Replacing the long-range repulsion in 1H-azepine by a short-range lower bound

The molecule is C₆H₇N, with the SMILES C1=CC=CNC=C1. Its seven heavy atoms, numbered in that order, have one π orbital each, and the seven bonds are 1–2–…–7 and 1–7. The Hamiltonian is H = −t Σ hᵢⱼ + Σ εᵢnᵢ + U Σ nᵢ↑nᵢ↓ + Σ Vᵢⱼ(nᵢ − zᵢ)(nⱼ − zⱼ), where hᵢⱼ = Σσ (c†ᵢσ cⱼσ + h.c.) hops along a bond. Here t = 2.4 eV and U = 11.26 eV. The site energy εᵢ is −10 eV on nitrogen 5, and 0 elsewhere. The core charge zᵢ is 2 on atom 5, and 1 elsewhere. The geometry is idealized as flat, with bonds of 1.4 Å and regular rings. The last sum has each pair of atoms once. At r Å apart, Vᵢⱼ is Ohno's form U/√(1 + (Ur/14.4)²) rounded to 0.01 eV, which at the shortest distances gives 7.59 eV at 1.40 Å, 5.09 eV at 2.523 Å and 4.24 eV at 3.15 Å.

E₀ is the lowest energy of this finite Pariser–Parr–Pople model with eight π electrons. How much of the repulsion can a short-range model keep, while staying below it as an operator?

Bounds are rounded outwards (lower ones down, upper ones up), and the uniform repulsion W is rounded down. Errors come from the printed numbers, and those marked ≤ are rounded up.

Up to one-body terms the repulsion is ½Σᵢⱼ Vᵢⱼnᵢnⱼ, with Vᵢᵢ = U. Its rows for inequivalent atoms are:
atom 1: 11.26, 7.59, 5.09, 4.24, 4.24, 5.09, 7.59
atom 3: 5.09, 7.59, 11.26, 7.59, 5.09, 4.24, 4.24
atom 4: 4.24, 5.09, 7.59, 11.26, 7.59, 5.09, 4.24
atom 5: 4.24, 4.24, 5.09, 7.59, 11.26, 7.59, 5.09

Put xᵢ = nᵢ − ρᵢ, with ρ = (1.01, 1.01, 1.07, 1.07, 1.7, 1.07, 1.07) rounded from the symmetry-averaged density of H's numerical ground state, so that Σxᵢ = 0; all eigenvalues below are on such neutral vectors. If V − W is positive semidefinite on them, dropping ½x·(V − W)x can only lower the energy. This is Onsager's argument, and it leaves the repulsion W and a one-body potential. The simpler model's ground state, tried in the full H, also gives an upper bound. A uniform on-site W can be as large as V's least eigenvalue, 2.043 eV. With W = 2.04 eV, the dropped term's mean in H's numerical ground state is spread over V's eigenvectors as follows.

eigenvalue v | ⟨x²⟩ along it | ½(v − 2.04)⟨x²⟩
2.043 (2 modes together) | 1.2119 | 0.002
3.997 (2 modes together) | 0.7813 | 0.765
10.819 (2 modes together) | 0.3003 | 1.318

A small semidefinite program then chooses, for each of three ranges, a W that is positive semidefinite on neutral vectors and makes that mean nearly least, and V − W ⪰ 0 is checked exactly after rounding. The table has one entry of each symmetry class where some W isn't 0.

atom or pair | V | W on-site | W up to one bond | W up to two bonds
1 | 11.26 | 2.11 | 4.60 | 7.02
3 | 11.26 | 1.65 | 4.73 | 7.02
4 | 11.26 | 2.76 | 4.31 | 7.02
5 | 11.26 | 1.05 | 4.95 | 7.02
1–2 | 7.59 | 0 | 1.33 | 3.35
1–7 | 7.59 | 0 | 1.56 | 3.35
3–4 | 7.59 | 0 | 1.30 | 3.35
4–5 | 7.59 | 0 | 1.48 | 3.35
1–3 | 5.09 | 0 | 0 | 0.85
1–6 | 5.09 | 0 | 0 | 0.85
3–5 | 5.09 | 0 | 0 | 0.85
4–6 | 5.09 | 0 | 0 | 0.85

Each interacting model's energy is certified by Cholesky factorization in every spin sector, in about 0.09 s. The best determinant found, which breaks spin symmetry with |n↑ − n↓| up to 0.48, gives −21.6204 eV, which is 0.7400 eV above the last row's upper bound. Errors are measured from that bound, as shares of this correlation energy.

W | largest eigenvalue of V − W | dropped term's mean in H's state | Σ⟨nᵢ↑nᵢ↓⟩ in the simpler model | E₀ ≥ | E₀ ≤ | lower bound's error
none (Hartree) | 10.82 | 4.424 | 2.36 | −28.1835 | −19.7338 | 787%
uniform on-site | 8.78 | 2.085 | 2.07 | −24.8485 | −21.7767 | 336%
on-site | 8.93 | 2.066 | 2.00 | −24.9241 | −21.3070 | 346%
up to one bond | 4.53 | 0.660 | 1.94 | −23.0754 | −22.2951 | 97%
up to two bonds | 0.00 | 0.000 | 1.90 | −22.3605 | −22.3604 | ≤0.02%
all of V | 0.00 | 0.000 | 1.90 | −22.3605 | −22.3604 | –

Cutting V off in the fluctuations x, while keeping the one-body potential, isn't safe. Taking U alone or U and the bonds' Vᵢⱼ as W leaves least eigenvalues of −9.22 and −9.91 eV in V − W, and gives energies of about −16.368 and −24.746 eV, the first of which is above E₀.